Be³⁺ in a spherical cavity with a Robin wall: local-energy bounds

In atomic units, H = −½∇² − 4/r acts in the 3D continuum region r < 1.5, with ∂ψ/∂r = ½ψ at r = 1.5. Bound E, the second level with ℓ = 3, from both sides. Levels are counted within that sector.

Bounds are rounded outwards (lower ones down, upper ones up). Gaps come from the printed numbers.

Put r = 1.5x and write the radial function as r³ f(x). On 0 < x < 1,
  Hf = [−2x f″ − 16f′ − 24f]/(9x).
The boundary condition is f′(1) = −(9/4)f(1). Any such f with one simple node and a bounded local energy e = Hf/f is the second eigenfunction of H − e, with eigenvalue 0, so E lies between the extremes of e. The node is put at x = 13/16. For e to stay finite, f needs f′(0) = −(3/2)f(0) (the cusp) and f″(13/16) = −(128/13)f′(13/16).

The simplest choice is f = 7588438 − 11382657x − 11494041x² + 26145776x³ − 10959360x⁴ = (13 − 16x)(583726 − 157157x − 1077581x² + 684960x³). Then e = (17614596 − 11471512x − 5479680x²)/(1751178 − 471471x − 3232743x² + 2054880x³), which is least at x = 1 and greatest near x = 0.86, so 6.51 ≤ E ≤ 14.12.

Degree 9 allows:
  f = (13 − 16x)(5070 − 1365x − 11091x² + 3226x³ + 10360x⁴ − 3265x⁵ − 6588x⁶ + 4869x⁷ − 964x⁸) = 65910 − 98865x − 122343x² + 219394x³ + 83064x⁴ − 208205x⁵ − 33404x⁶ + 168705x⁷ − 90436x⁸ + 15424x⁹,
  f′ = −98865 − 244686x + 658182x² + 332256x³ − 1041025x⁴ − 200424x⁵ + 1180935x⁶ − 723488x⁷ + 138816x⁸,
  f″ = −244686 + 1316364x + 996768x² − 4164100x³ − 1002120x⁴ + 7085610x⁵ − 5064416x⁶ + 1110528x⁷,
  9x·Hf = 6777108x − 10227408x² − 12575088x³ + 22991064x⁴ + 10207944x⁵ − 32264484x⁶ + 17655720x⁷ − 2271648x⁸ − 370176x⁹,
  e = (173772 − 48368x − 381968x² + 119400x³ + 408696x⁴ − 324284x⁵ + 53592x⁶ + 7712x⁷)/(15210 − 4095x − 33273x² + 9678x³ + 31080x⁴ − 9795x⁵ − 19764x⁶ + 14607x⁷ − 2892x⁸).
Expand both polynomials in x^j(1 − x)^(8 − j):
j | numerator | denominator | ratio
0 | 173772 | 15210 | 11.425
1 | 1341808 | 117585 | 11.411
2 | 4145072 | 363942 | 11.389
3 | 6543096 | 575805 | 11.363
4 | 5747336 | 501750 | 11.455
5 | 2903492 | 254280 | 11.418
6 | 847284 | 74901 | 11.312
7 | 133620 | 11781 | 11.342
8 | 8552 | 756 | 11.312
The denominators are positive, so f has no other zero and e is a weighted mean of the ratios. Rows 6 and 4 prove 11.312 ≤ E ≤ 11.455. Subdivision sharpens that to 11.312 ≤ E ≤ 11.425, with e least at x = 1.

The next level in the sector is Δ ≈ 14.7 higher. Polynomials that share a numerical solution's node, near x = 0.8129, are fitted to flatten e about its energy. Checked exactly, they give:
degree | lower | upper | gap/Δ | seconds
6 | 11.06 | 11.73 | 0.046 | 0.01
8 | 11.370 | 11.398 | 0.0019 | 0.02
10 | 11.38440 | 11.38506 | 4.5e-5 | 0.03
12 | 11.384740 | 11.384752 | 8.2e-7 | 0.03

At E ≈ 11.385 the eigenfunction's series begins 1 − 1.5x − 1.85x² + 3.30x³ + 1.25x⁴ − 3.07x⁵, and f/65910 begins 1 − 1.5x − 1.86x² + 3.33x³ + 1.26x⁴ − 3.16x⁵. The printed f of degree 9 has ⟨r⟩ ≈ 0.9350, against 0.9347 for the eigenfunction (both uncertified). Its bounds are 0.0077 Δ apart, while its mean energy is only 2.2e-6 Δ below E (from unrounded values). With the node held at 13/16, the fit of degree 12 gives only 11.306 ≤ E ≤ 11.403, a gap of 0.0066 Δ.

Local-energy bounds on the same level as the outer wall moves:
outer wall's r | lower | upper
1.05 | 26.317 | 26.318
1.35 | 14.678 | 14.679
1.5 | 11.384 | 11.385
1.95 | 5.834 | 5.835